Testing eight moments of four fermion modes

The c are fermion operators, and n = c†c. Does any state have these means?
  (a) ⟨n₁⟩ = 0.6, ⟨n₂⟩ = 0.6, ⟨n₄⟩ = 0.55, ⟨n₁n₂⟩ = 0.35, ⟨n₁n₄⟩ = 0.45, ⟨n₂n₄⟩ = 0.25, ⟨n₁c†₂c₃⟩ = 0.1, ⟨c†₁c†₄c₃c₂⟩ = −0.3
  (b) ⟨n₁⟩ = 0.8, ⟨n₂⟩ = 0.84, ⟨n₄⟩ = 0.36, ⟨n₁n₂⟩ = 0.54, ⟨n₁n₄⟩ = 0.1, ⟨n₂n₄⟩ = 0.36, ⟨n₁c†₂c₃⟩ = −0.22, ⟨c†₁c†₄c₃c₂⟩ = −0.1
  (c) ⟨n₁⟩ = 0.2, ⟨n₂⟩ = 0.9, ⟨n₄⟩ = 0.4, ⟨n₁n₂⟩ = 0, ⟨n₁n₄⟩ = 0, ⟨n₂n₄⟩ = 0.4, ⟨n₁c†₂c₃⟩ = 0.2, ⟨c†₁c†₄c₃c₂⟩ = 0.2
  (d) ⟨n₁⟩ = 0.8, ⟨n₂⟩ = 0.4, ⟨n₄⟩ = 0.8, ⟨n₁n₂⟩ = 0.35, ⟨n₁n₄⟩ = 0.25, ⟨n₂n₄⟩ = 0.1, ⟨n₁c†₂c₃⟩ = −0.1, ⟨c†₁c†₄c₃c₂⟩ = −0.25

(a) For A = x₁·n₁c₂ + x₂·c†₂c₄c₁ + x₃·n₂c₃ + x₄·n₄c₃ with real x, every state has ⟨A†A + AA†⟩ = xᵀMx ≥ 0 (the T2 condition). Here Mᵢⱼ is the real part of ⟨Oᵢ†Oⱼ + OⱼOᵢ†⟩, for the operators O in A. The given means are real, so the adjoint of each operator has the same mean:
  M₁₁ = ⟨n₁⟩; M₁₂ = 0; M₁₃ = −⟨n₁c†₂c₃⟩; M₁₄ = 0
  M₂₂ = ⟨n₂⟩ − ⟨n₁n₂⟩ + ⟨n₁n₄⟩ − ⟨n₂n₄⟩; M₂₃ = −⟨c†₁c†₄c₃c₂⟩; M₂₄ = ⟨c†₁c†₄c₃c₂⟩
  M₃₃ = ⟨n₂⟩; M₃₄ = ⟨n₂n₄⟩
  M₄₄ = ⟨n₄⟩
With the given numbers, M = [[0.6, 0, −0.1, 0], [0, 0.45, 0.3, −0.3], [−0.1, 0.3, 0.6, 0.25], [0, −0.3, 0.25, 0.55]]. No principal 2 × 2 minor is negative. Completing squares,
  20xᵀMx = (1/3)(6x₁ − x₃)² + (3x₂ + 2x₃ − 2x₄)² + (1/7)(9x₃ + 7x₄)² − (82/21)x₃².

The squared forms are independent, so a negative coefficient makes xᵀMx negative for some x, and no state has these means. For example, A = −n₂c₃ + n₄c₃ + c†₂c₄c₁ demands 2⟨n₂⟩ + ⟨n₄⟩ − ⟨n₁n₂⟩ + ⟨n₁n₄⟩ − 3⟨n₂n₄⟩ + 4⟨c†₁c†₄c₃c₂⟩ ≥ 0, but 2·0.6 + 0.55 − 0.35 + 0.45 − 3·0.25 + 4·(−0.3) = −0.1.

(b) With the given numbers, M = [[0.8, 0, 0.22, 0], [0, 0.04, 0.1, −0.1], [0.22, 0.1, 0.84, 0.36], [0, −0.1, 0.36, 0.36]]. Completing squares,
  50xᵀMx = (1/40)(40x₁ + 11x₃)² + (1/2)(2x₂ + 5x₃ − 5x₄)² + (1/22)(61x₃ + 11x₄)² − (62771/440)x₃².

No state has these means: A = −n₂c₃ + n₄c₃ + 2c†₂c₄c₁ demands 5⟨n₂⟩ + ⟨n₄⟩ − 4⟨n₁n₂⟩ + 4⟨n₁n₄⟩ − 6⟨n₂n₄⟩ + 8⟨c†₁c†₄c₃c₂⟩ ≥ 0, but 5·0.84 + 0.36 − 4·0.54 + 4·0.1 − 6·0.36 + 8·(−0.1) = −0.16.

(c) With the given numbers, M = [[0.2, 0, −0.2, 0], [0, 0.5, −0.2, 0.2], [−0.2, −0.2, 0.9, 0.4], [0, 0.2, 0.4, 0.4]]. Completing squares,
  10xᵀMx = 2(x₁ − x₃)² + (x₂ + 2x₃ + 2x₄)² + 4(x₂ − x₃)² − x₃².

No state has these means: A = 2n₁c₂ + 2n₂c₃ − 3n₄c₃ + 2c†₂c₄c₁ demands 4⟨n₁⟩ + 8⟨n₂⟩ + 9⟨n₄⟩ − 4⟨n₁n₂⟩ + 4⟨n₁n₄⟩ − 16⟨n₂n₄⟩ − 8⟨n₁c†₂c₃⟩ − 20⟨c†₁c†₄c₃c₂⟩ ≥ 0, but 4·0.2 + 8·0.9 + 9·0.4 − 16·0.4 − 8·0.2 − 20·0.2 = −0.4.

(d) With the given numbers, M = [[0.8, 0, 0.1, 0], [0, 0.2, 0.25, −0.25], [0.1, 0.25, 0.4, 0.1], [0, −0.25, 0.1, 0.8]]. Completing squares,
  20xᵀMx = (1/4)(8x₁ + x₃)² + (1/4)(4x₂ + 5x₃ − 5x₄)² + (3/8)(2x₃ + 11x₄)² − (285/8)x₄².

No state has these means: A = −n₂c₃ + n₄c₃ + 2c†₂c₄c₁ demands 5⟨n₂⟩ + ⟨n₄⟩ − 4⟨n₁n₂⟩ + 4⟨n₁n₄⟩ − 6⟨n₂n₄⟩ + 8⟨c†₁c†₄c₃c₂⟩ ≥ 0, but 5·0.4 + 0.8 − 4·0.35 + 4·0.25 − 6·0.1 + 8·(−0.25) = −0.2.